Local energies of the spin-½ XXZ bond-alternating chain with a staggered field along z

Each cell n ∈ ℤ has spins aₙ and bₙ of length ½ (ħ = 1), and

H = Σₙ [aˣₙbˣₙ + aʸₙbʸₙ − 0.5 (aᶻₙbᶻₙ + bᶻₙ) + 0.5 (bˣₙaˣₙ₊₁ + bʸₙaʸₙ₊₁ + aᶻₙ) − 0.25 bᶻₙaᶻₙ₊₁].

Bound the ground-state energy per cell, e, by Barta's inequality with Jastrow functions.

Bounds are rounded outwards (lower ones down, upper ones and ⟨H⟩ up), but a fraction's decimal after ≈ is rounded to the nearest. Gaps come from the printed bounds.

Turning every aₙ by π about z leaves no positive off-diagonal element. The ground state is then nonnegative, so for any ψ > 0, e is an average of the local energy Hψ/ψ per cell over configurations, and at least its minimum. A pattern lists the sites in the order a₁, b₁, a₂, … and repeats.

For ψ = 1 the local energy is −0.1875 on ↑↑, −0.0625 on ↑↓, −1.0625 on ↓↑, −0.125 on ↑↑↑↓, −37/48 on ↑↑↓↑↓↑ and −31/48 on ↑↓↓↑↓↑, and a search of all patterns finds nothing lower than −1.0625.

For ψ = Πₙ u^(bᶻₙ), lowering aᶻₙ and raising bᶻₙ multiplies ψ by u; lowering bᶻₙ and raising aᶻₙ₊₁, by u⁻¹.

pattern | local energy | at u = 9/5
↑↑ | −0.1875 | −0.1875
↑↓ | 0.6875 − 0.75u | −0.6625
↓↑ | −0.3125 − 0.75u⁻¹ | −0.7292
↑↑↑↓ | 0.25 − 0.375u | −0.4250
↑↓↓↑↓↑ | −0.0625 − (5/12)u⁻¹ − (1/6)u | −0.5940

Each piece of the local energy depends on at most two consecutive spins, so a configuration is a path through overlapping words, and the lowest is a cycle. The table shows a few, including the lowest from a search of them all, the pattern ↓↑, so e ≥ −35/48 ≈ −0.7292.

A matrix-product state of bond dimension 32 gives e ≤ −0.59832. Each row below optimizes one factor for every product of z components of its type, but for the conserved total, whose factor affects only ⟨H⟩ and is tuned for that. Distances count places in the order above. The factors printed above were simplified, so a row of the same type can do better. A gap is the distance to −0.59832 as a fraction of |e| ≈ 0.59832.

products | factors | e ≥ | gap | some lowest patterns | ⟨H⟩ in ψ | time without ⟨H⟩
one site | 1 | −0.714 | 19% | ↑↓, ↓↑ | −0.474 | 0.01 s
pairs, distance ≤ 1 | 3 | −0.611 | 2.1% | ↑↓, ↓↑, ↑↑↓↓ | −0.522 | 0.01 s
pairs, distance ≤ 2 | 5 | −0.611 | 2.1% | ↑↓, ↓↑, ↑↑↓↓ | −0.521 | 0.01 s
pairs, distance ≤ 3 | 7 | −0.6080 | 1.6% | ↑↓, ↓↑, ↑↑↓↓ | −0.530 | 0.02 s
pairs, distance ≤ 4 | 9 | −0.6080 | 1.6% | ↑↓, ↓↑, ↑↑↓↓ | −0.530 | 0.04 s
pairs, distance ≤ 5 | 11 | −0.6073 | 1.5% | ↑↓, ↓↑, ↑↑↓↑↓↓ | −0.542 | 0.2 s
pairs, distance ≤ 6 | 13 | −0.6073 | 1.5% | ↑↓, ↓↑, ↑↑↓↑↓↓ | not computed | 0.6 s
degree ≤ 4, distance ≤ 2 | 7 | −0.611 | 2.1% | ↑↓, ↓↑, ↑↑↓↓ | −0.542 | 0.02 s
degree ≤ 4, distance ≤ 3 | 15 | −0.60071 | 0.40% | ↑↓, ↓↑, ↑↑↓↓ | −0.563 | 0.06 s

So local energies and that state give −0.60071 ≤ e ≤ −0.59832. The lower bound comes from the optimized factors of the row “degree ≤ 4, distance ≤ 3”, by a separate certificate that is not printed. For comparison, locally translation-invariant density matrices on eight spins give e ≥ −0.59888 (0.3 s), a gap of 0.00056, which is 4.3 times narrower than the 0.00239 of local energies. Altogether, with those density matrices, −0.59888 ≤ e ≤ −0.59832.